Lehmann's bounds on two ¹A₁ levels of LiHeH₂⁵⁺ (60° rhombus, R = 1.25 bohr)

Two electrons move in the continuum around fixed nuclei: H(1), Li, H(2) and He go round a rhombus of side R, whose angle at H(1) is 60°, where R = 1.25. In atomic units Ĥ = h₁ + h₂ + 1/r₁₂, with h = −∇²/2 − 1/r_H(1) − 3/r_Li − 1/r_H(2) − 2/r_He. Energies omit the nuclear repulsion, 2·2/1.25 + 2·3/1.25 + 6/1.25 + 1/2.165 ≈ 13.262. The point group is C2v, with H(1) at (0, 1.08, −0.09), Li at (0, 0, 0.54), H(2) at (0, −1.08, −0.09) and He at (0, 0, −0.71). In the sector ¹A₁ (totally symmetric), the levels are E₀ ≤ E₁ ≤ …, with each multiplet counted once. Enclose the lowest few together.

Energy bounds are rounded outwards (lower ones and ρ down, upper ones up), and certified gaps are rounded up. The height above E₀ and its percentage come from the printed bounds.

The states of h below −1.17 are counted by the eigenvalues above 1 of its Birman–Schwinger kernel. Expanding that in 2024 Sturmians, with a bound on the rest, shows that eigenvalue number 30 is at most 0.969, so there are only 29: 12×a₁ + 7×b₂ + 7×b₁ + 3×a₂. Gaussian orbitals |i⟩ approximate those, and 4×a₁ + 2×b₂ + a₂ + 2×b₁ more allow for correlation. Bounds on their residuals prove h ≥ Σ eᵢ|i⟩⟨i| − 1.17(1 − P), where P projects on all 38. These are the main ones used below, with their radius about the centre of charge, their mean inverse distance from each kind of centre (which shows where they sit) and their e:

orbital | √⟨r²⟩ | ⟨1/r_H(1)⟩ | ⟨1/r_Li⟩ | ⟨1/r_He⟩ | e
1a₁ | 0.727 | 0.84 | 2.81 | 0.95 | −7.840
2a₁ | 0.959 | 0.82 | 1.20 | 2.05 | −5.632
3a₁ | 1.5 | 0.94 | 0.89 | 0.82 | −3.434
4a₁ | 1.6 | 0.66 | 0.89 | 0.82 | −3.004
5a₁ | 2.0 | 0.56 | 0.70 | 0.71 | −2.523
6a₁ | 1.9 | 0.57 | 0.61 | 0.67 | −2.419

Without repulsion a configuration has its bare energy, the sum of its e. A state with an electron outside P is only known to lie above −7.840 − 1.17 = −9.010, a ceiling on every bound from these orbitals. Bazley's projection restores part of the repulsion: by Cauchy–Schwarz, 1/r₁₂ is at least the operator that is (Q r₁₂ Q)⁻¹ on a set Q of configurations and 0 elsewhere, so that replacement lowers every level.

Alone in Q, a configuration is lifted by 1/⟨r₁₂⟩, which is less than its true ⟨1/r₁₂⟩, while the others stay at their bare energies. The lowest few are:

sector | configuration | bare | ⟨r₁₂⟩ | bare + 1/⟨r₁₂⟩ | ⟨1/r₁₂⟩
¹A₁ | (1a₁)² | −7.840 − 7.840 = −15.680 | 0.7831 | −14.40 | 1.75
¹A₁ | 1a₁ 2a₁ | −7.840 − 5.632 = −13.472 | 1.117 | −12.58 | 1.25
¹A₁ | 1a₁ 3a₁ | −7.840 − 3.434 = −11.274 | 1.558 | −10.63 | 0.849
¹A₁ | (2a₁)² | −5.632 − 5.632 = −11.264 | 1.080 | −10.34 | 1.29
¹A₁ | 1a₁ 4a₁ | −7.840 − 3.004 = −10.844 | 1.532 | −10.19 | 0.904
¹A₁ | 1a₁ 5a₁ | −7.840 − 2.523 = −10.363 | 2.085 | −9.88 | 0.659
¹A₁ | 1a₁ 6a₁ | −7.840 − 2.419 = −10.259 | 1.949 | −9.75 | 0.620

That projection supplies a ρ ≤ Eₙ. Take the lowest n Ritz functions ψ of K correlated Gaussians, with upper bounds λ and residuals r = (Ĥ − λ)ψ. If their matrix of (Ĥ − x)(Ĥ − ρ) has k negative eigenvalues, then at least k levels lie between x and ρ, so Eₙ₋ₖ > x. That is Lehmann's bound. Even with half its kinetic energy, h is certified to stay above −13.2. So with T the electrons' kinetic energy and any s > 0, Ĥ + c ≥ (T + s)/2 for c = 26.4 + s/2. Dividing the product by Ĥ + c gives a weighted bound, in which (ρ + c)μ takes the place of ‖r‖² when x is near λ, for a certified μ ≥ 2⟨r|(T + s)⁻¹|r⟩. For comparison, "one by one" estimates the gap from applying that to single functions from the top down, each taking as its ρ the better of the result for the level above and Bazley's bound on it.

¹A₁ has 16·17/2 (a₁⊗a₁) + 9·10/2 (b₂⊗b₂) + 9·10/2 (b₁⊗b₁) + 4·5/2 (a₂⊗a₂) = 236 configurations. With Q made from the lowest orbitals:

orbitals | size of Q | E₀ ≥ | E₁ ≥ | E₂ ≥
1 | 1 | −14.403 | −13.472 | −11.274
2 | 3 | −14.360 | −12.496 | −11.274
3 | 4 | −14.354 | −12.495 | −11.274
4 | 5 | −14.350 | −12.495 | −11.274
6 | 12 | −14.317 | −12.472 | −10.602
9 | 21 | −14.306 | −12.441 | −10.599
13 | 34 | −14.303 | −12.439 | −10.598
29 | 140 | −14.289 | −12.423 | −10.577
33 | 184 | −14.251 | −12.400 | −10.548
38 | 236 | −14.203 | −12.343 | −10.536

Take n = 2, ρ = −10.536, s = 5 and c = 28.9. In brackets is each Ritz value's gap to its weighted lower bound, with both rounded outwards:

K | λ₀ | λ₁ | seconds
8 | −14.015 (0.787) | −12.150 (1.850) | 0.2
16 | −14.076 (0.243) | −12.217 (0.743) | 0.5
32 | −14.093 (0.052) | −12.246 (0.161) | 1.3
64 | −14.0970 (0.0083) | −12.252 (0.026) | 4.2
128 | −14.0976 (0.0013) | −12.2533 (0.0036) | 15
256 | −14.09768 (0.00015) | −12.25343 (0.00044) | 58

At K = 256, the certified gaps compare with the estimates from the matrix's diagonal alone:

level | ‖r‖²/(ρ − λ) | unweighted gap | μ(ρ + c)/(ρ − λ) | weighted gap | one by one
E₀ | 0.780/3.56168 ≈ 0.22 | 0.23 | 2.74×10⁻⁵·18.364/3.56168 ≈ 0.00014 | 0.00015 | 0.00025
E₁ | 0.798/1.71743 ≈ 0.46 | 0.47 | 4.07×10⁻⁵·18.364/1.71743 ≈ 0.00044 | 0.00044 | 0.00044

level | leading configurations (uncertified) | best enclosure | height above E₀
E₀ | (1a₁)² 94% | [−14.09783, −14.09768] | —
E₁ | 1a₁ 2a₁ 93% | [−12.25387, −12.25343] | [1.84381, 1.84440] (±0.016%)